Do 2pπ and 3dσ cross in AlN¹⁹⁺?

An electron in ℝ³ has H = −½Δ − 13/r_A − 7/r_B in atomic units, with A and B fixed R apart. In ξ = (r_A+r_B)/R and η = (r_B−r_A)/R, the level 2pπ has axial angular momentum m = 1, no node in ξ and no node in η, and 3dσ has m = 0, no node in ξ and 2 nodes in η (the names are those of the united atom). Are their energies E(R) ever equal?

Bounds are rounded outwards (lower ones down, upper ones up). The column "apart by at least" and the percentage come from the printed bounds.

2pπ starts from charge 20's 2p as −50 + (910/3)R². At large R, 2pπ becomes A's n = 2 parabolic state with n₁ = 0, n₂ = 0, at −169/8. There it is about −169/8 − 7/R.
3dσ starts from charge 20's 3d as −200/9 − (2080/81)R². 1sσ, 2pσ and 3dσ never cross, so at large R they end at −169/2 (n = 1 on A), −49/2 (n = 1 on B) and −169/8 (n = 2 on A), 3dσ with parabolic numbers n₁ = 0, n₂ = 1. There it is about −169/8 − 7/R − 21/(13R²).
These series put 2pπ lower at small R and 3dσ lower at large R.

With E = −2p²/R², 2r_Ar_B(H−E) is the sum of X = −∂(ξ²−1)∂ + m²/(ξ²−1) + p²(ξ²−1) − 20Rξ on ξ > 1 and Y = −∂(1−η²)∂ + m²/(1−η²) + p²(1−η²) − 6Rη on |η| < 1. 2pπ pairs X's lowest eigenvalue α with Y's lowest β, and 3dσ the lowest with the third. As α + β grows with p and vanishes at the level, a level is above a trial energy exactly when its α + β > 0 there. On Laguerre and Legendre series, X and Y are diagonal plus a sum of squares. Dropping the squares beyond a cut gives exact floors under α and β, and zeroing the coefficients beyond it gives ceilings.
At R = 0.5 and p = 2, 2pπ has α ≤ −5.1 and β ≤ 4.5, so α + β ≤ −0.6; 3dσ has α ≥ −7.9 and β ≥ 8.1, so α + β ≥ 0.2. So 2pπ < −2(2/0.5)² < 3dσ.
At R = 0.8 and p = 3.1, 2pπ has α ≥ −6.9 and β ≥ 7.0, so α + β ≥ 0.1; 3dσ has α ≤ −11.5 and β ≤ 11.2, so α + β ≤ −0.3. So 3dσ < −2(3.1/0.8)² < 2pπ.
Hence they cross between 0.5 and 0.8. At 0.8, cuts at N Laguerre and L Legendre terms give:
N | L | 3dσ | 2pπ | apart by at least | time
2 | 4 | [−37.8, −29.5] | [−31.7, −29.5] | overlap | 5 ms
2 | 6 | [−31.95, −31.31] | [−29.68, −29.66] | 1.63 | 5 ms
2 | 8 | [−31.37, −31.35] | [−29.67, −29.66] | 1.68 | 5 ms

Bisecting [0.5, 0.8], with cuts that enclose each level to 1/30 of their difference before rounding:
R | 2pπ | 3dσ | lower | N, L (each the larger of the two levels')
0.6 | [−32.31, −32.30] | [−31.49, −31.47] | 2pπ | 3, 7
0.7 | [−30.83, −30.82] | [−31.73, −31.70] | 3dσ | 3, 7
0.65 | [−31.52, −31.51] | [−31.69, −31.68] | 3dσ | 3, 8
0.62 | [−31.98, −31.97] | [−31.60, −31.58] | 2pπ | 3, 7
0.64 | [−31.6648, −31.6647] | [−31.6619, −31.6618] | 2pπ | 3, 9
0.645 | [−31.593, −31.589] | [−31.677, −31.675] | 3dσ | 3, 8
0.642 | [−31.635, −31.634] | [−31.669, −31.667] | 3dσ | 3, 8
A crossing lies in [0.64, 0.642], a range of 0.31%. The product RE falls as R grows, by the virial theorem, so the energy there is between 0.642×(−31.635)/0.64 ≥ −31.74 and 0.64×(−31.664)/0.642 ≤ −31.56, using long cuts for 2pπ's floor at 0.642 and its ceiling at 0.64.

There, uncertified, 2pπ has kinetic energy 22.0, ⟨ξ⟩ = 1.47 and ⟨η⟩ = 0.50 in its eigenfunctions of X and Y, and 3dσ has 33.5, 1.27 and 0.004, so the slopes differ by 11.5/0.640 ≈ 18.

Since RE falls, on a stretch [x, y] the difference 2pπ − 3dσ is at least (y × 2pπ's floor at y − x × 3dσ's ceiling at x)/y:
on [1.446, 1.5], (1.446×26.9 − 1.5×25.75)/1.5 ≥ 0.181;
on [1.389, 1.446], (1.389×27.19 − 1.446×25.92)/1.446 ≥ 0.198;
on [1.329, 1.389], (1.329×27.5 − 1.389×26.2)/1.389 ≥ 0.112;
on [1.265, 1.329], (1.265×27.9 − 1.329×26.4)/1.329 ≥ 0.156;
on [1.198, 1.265], (1.198×28.3 − 1.265×26.6)/1.265 ≥ 0.201;
on [1.128, 1.198], (1.128×28.8 − 1.198×26.9)/1.198 ≥ 0.217;
on [1.056, 1.128], (1.056×29.4 − 1.128×27.3)/1.128 ≥ 0.223;
on [0.8, 0.805], (0.8×31.3 − 0.805×29.7)/0.805 ≥ 1.40.
With 4 more such stretches, not shown, that excludes a crossing from 0.8 to 1.5.